Casimir bounds for V₉ as a 9-site fragment of the face-centred cubic lattice

Sites 1, 2, 3, 5, 7, 8, 9 are V³⁺ (s = 1); sites 4, 6 are V⁴⁺ (s = 1/2). H = Σ J Sᵢ·Sⱼ over 16 bonds (model values, cm⁻¹):
J = 20 on 2–6, 3–6, 4–7, 4–8
J = 10 on 1–2, 1–3, 1–5, 2–3, 2–5, 3–5, 5–7, 5–8, 5–9, 7–8, 7–9, 8–9
Bound E₀, the lowest of its 8748 energies, by splitting H into solvable pieces.

Bounds are rounded outwards (lower ones down, upper ones up). Gaps, the slack and its shares come from the printed numbers.

If H is a sum of pieces, E₀ is at least the sum of their lowest eigenvalues. S(A) sums the spins on the sites A, so S(A)² = Σ s(s+1) + 2Σ Sᵢ·Sⱼ. Two such spins of sizes a and b, coupled to c (written a ⊗ b → c), have S(A)·S(B) = [c(c+1) − a(a+1) − b(b+1)]/2. Images are under the 8 symmetries generated by (7 8), (2 3) and (1 9)(2 7)(3 8)(4 6).

Minimizing each bond, E₀ ≥ −12×10×1×(1 + 1) − 4×20×(1/2)×(1 + 1) = −320. That would need S₅·S(1,2,3,7,8,9) = −6×2 = −12, below its minimum −7.

A star is a site with some of its neighbours. A linear program shares the couplings among stars:
  5 S₅·S(1,2,3,7,8,9) ≥ −5×1×(6 + 1) = −35
  5 S₂·S(1,3,5,6) ≥ −5×1×(7/2 + 1) = −22.5; likewise S₃·S(1,2,5,6), S₇·S(4,5,8,9) and S₈·S(4,5,7,9)
  5 S₁·S(2,3,5) ≥ −5×1×(3 + 1) = −20; likewise S₉·S(5,7,8)
  15 S₄·S(7,8) ≥ −15×(1/2)×(2 + 1) = −22.5; likewise S₆·S(2,3)
Pairs in several pieces get their full J: 2×5 = 10 on 1–2, 1–5, 2–3, 2–5; 15 + 5 = 20 on 2–6 (and pairs equivalent by symmetry). So E₀ ≥ −35 − 4×22.5 − 2×20 − 2×22.5 = −210. No weights do better: ⟨Sᵢ·Sⱼ⟩ = −1.5 on 1–2, 1–3, 7–9, 8–9; −1 on 1–5, 2–3, 5–9, 7–8; −1.25 on 2–5, 3–5, 5–7, 5–8; −0.75 on 2–6, 3–6, 4–7, 4–8 obeys all such inequalities at this energy. But it makes S(1,2,3,5)² = 8 + 2×(−2×1.5 − 2×1 − 2×1.25) = −7, below its minimum 0.

Adding triangles and tetrahedra:
  5 S(1,2,3,5)² ≥ 0; likewise S(5,7,8,9)²
  20 S₄·S(7,8) ≥ −20×(1/2)×(2 + 1) = −30; likewise S₆·S(2,3)
Subtract the squares' s(s+1) terms, 40×2 = 80. So E₀ ≥ −2×30 − 80 = −140. Bicliques such as S(2,3)·S(1,5,6) gain nothing.

S(A)², S(B)² and S(A)·S(B) commute, so mixed pieces are solvable too, bonded or not:
  5 S(1,2,3,5,6)² ≥ 5×(1/2)×(3/2) = 3.75; likewise S(4,5,7,8,9)²
  10 S₄·S(7,8) ≥ −10×(1/2)×(2 + 1) = −15; likewise S₆·S(2,3)
  −10 S₁·S₆ ≥ −10×1×(1/2) = −5; likewise S₄·S₉
  −10 S₄·S₅ ≥ −10×(1/2)×1 = −5; likewise S₅·S₆
Pairs in several pieces get their full J: 10 − 10 = 0 on 1–6, 4–5; 2×10 = 20 on 2–6 (and pairs equivalent by symmetry). Subtract the squares' s(s+1) terms, 40×2 + 10×0.75 = 87.5. So E₀ ≥ 2×3.75 − 2×15 − 2×5 − 2×5 − 87.5 = −130.

Any state's mean energy bounds E₀ from above. A collinear state with 2, 3, 7, 8 down frustrates 1–5, 2–3, 5–9, 7–8 and gives −12×10 + 4×10 = −80. In a coupled state Sᵢ acts as gᵢS(A) (projection theorem), with g = 1 at first. Joining A to B adds the energy K times the product S(A)·S(B), where K = Σ J gᵢgⱼ over the bonds between them:
  Align S(1,6) to 3/2: g = 1/3 for s = 1/2 and 2/3 for s = 1.
  Align S(2,3) to 2: g = 1/2, inner bonds 10×1 = 10.
  Align S(4,9) to 3/2: g = 1/3 for s = 1/2 and 2/3 for s = 1.
  Align S(7,8) to 2: g = 1/2, inner bonds 10×1 = 10.
  S(4,9) with S(7,8), 3/2 ⊗ 2 → 1/2: product (0.75 − 3.75 − 6)/2 = −4.5, K = 2×20×(1/3)×(1/2) + 2×10×(1/2)×(2/3) = 40/3, energy −60; g scales by (3.75 − 4.5)/0.75 = −1 and 2.
  S(4,7,8,9) with S₅, 1/2 ⊗ 1 → 1/2: product (0.75 − 0.75 − 2)/2 = −1, K = 2×10 + 10×(−2/3) = 40/3, energy −40/3; g scales by (0.75 − 1)/0.75 = −1/3 and 4/3.
  S(1,6) with S(2,3), 3/2 ⊗ 2 → 1/2: product (0.75 − 3.75 − 6)/2 = −4.5, K = 2×10×(1/2)×(2/3) + 2×20×(1/3)×(1/2) = 40/3, energy −60; g scales by (3.75 − 4.5)/0.75 = −1 and 2.
  S(1,2,3,6) with S(4,5,7,8,9), 1/2 ⊗ 1/2 → 0: product (0 − 0.75 − 0.75)/2 = −0.75, K = 10×(−2/3)×(4/3) + 2×10×(4/3) = 160/9, energy −40/3.
So E₀ ≤ 2×10 − 2×60 − 2×40/3 = −380/3, with S = 0.

method | certified E₀ | relative gap to −127.502
16 bonds | ≥ −320.00 | 151%
+ 111 stars | ≥ −210.00 | 65%
+ 12 triangles and tetrahedra | ≥ −140.00 | 9.8%
+ 12 bicliques | ≥ −140.00 | 9.8%
8 pieces as above | ≥ −130.00 | 2.0%
SDP, ⟨O†O⟩ ≥ 0 for O linear in the spins (13 moments, <0.1 s) | ≥ −177.98 | 40%
SDP, O quadratic (158 moments, 0.1 s) | ≥ −127.576 | 0.058%
collinear | ≤ −80.00 | 37%
coupled | ≤ −126.66 | 0.66%
diagonalization (blocks ≤ 385, <0.1 s) | −127.503 to −127.502 | 0

Uncertified ⟨Sᵢ·Sⱼ⟩, averaged over images, in the ground state (coupled state in brackets): −1.498 (−1.500) on 1–2, 0.762 (0.667) on 1–5, 1.000 (1.000) on 2–3, −1.083 (−1.000) on 2–5, −0.744 (−0.750) on 2–6. The last split's slack, −127.502 + 130 = 2.498, divides among its pieces by how far their means in that state (from unrounded correlations) exceed their minima:
piece | mean | minimum | share with images
−10 S₄·S₅ | −4.04 | −5 | 77%
5 S(1,2,3,5,6)² | 3.905 | 3.75 | 12%
10 S₄·S(7,8) | −14.88 | −15 | 10%
−10 S₁·S₆ | −4.987 | −5 | 1%

Diagonalization finds S = 0 for the ground state. It puts other total spins, led by 1, above −120.00, so at least 7.502 cm⁻¹ higher.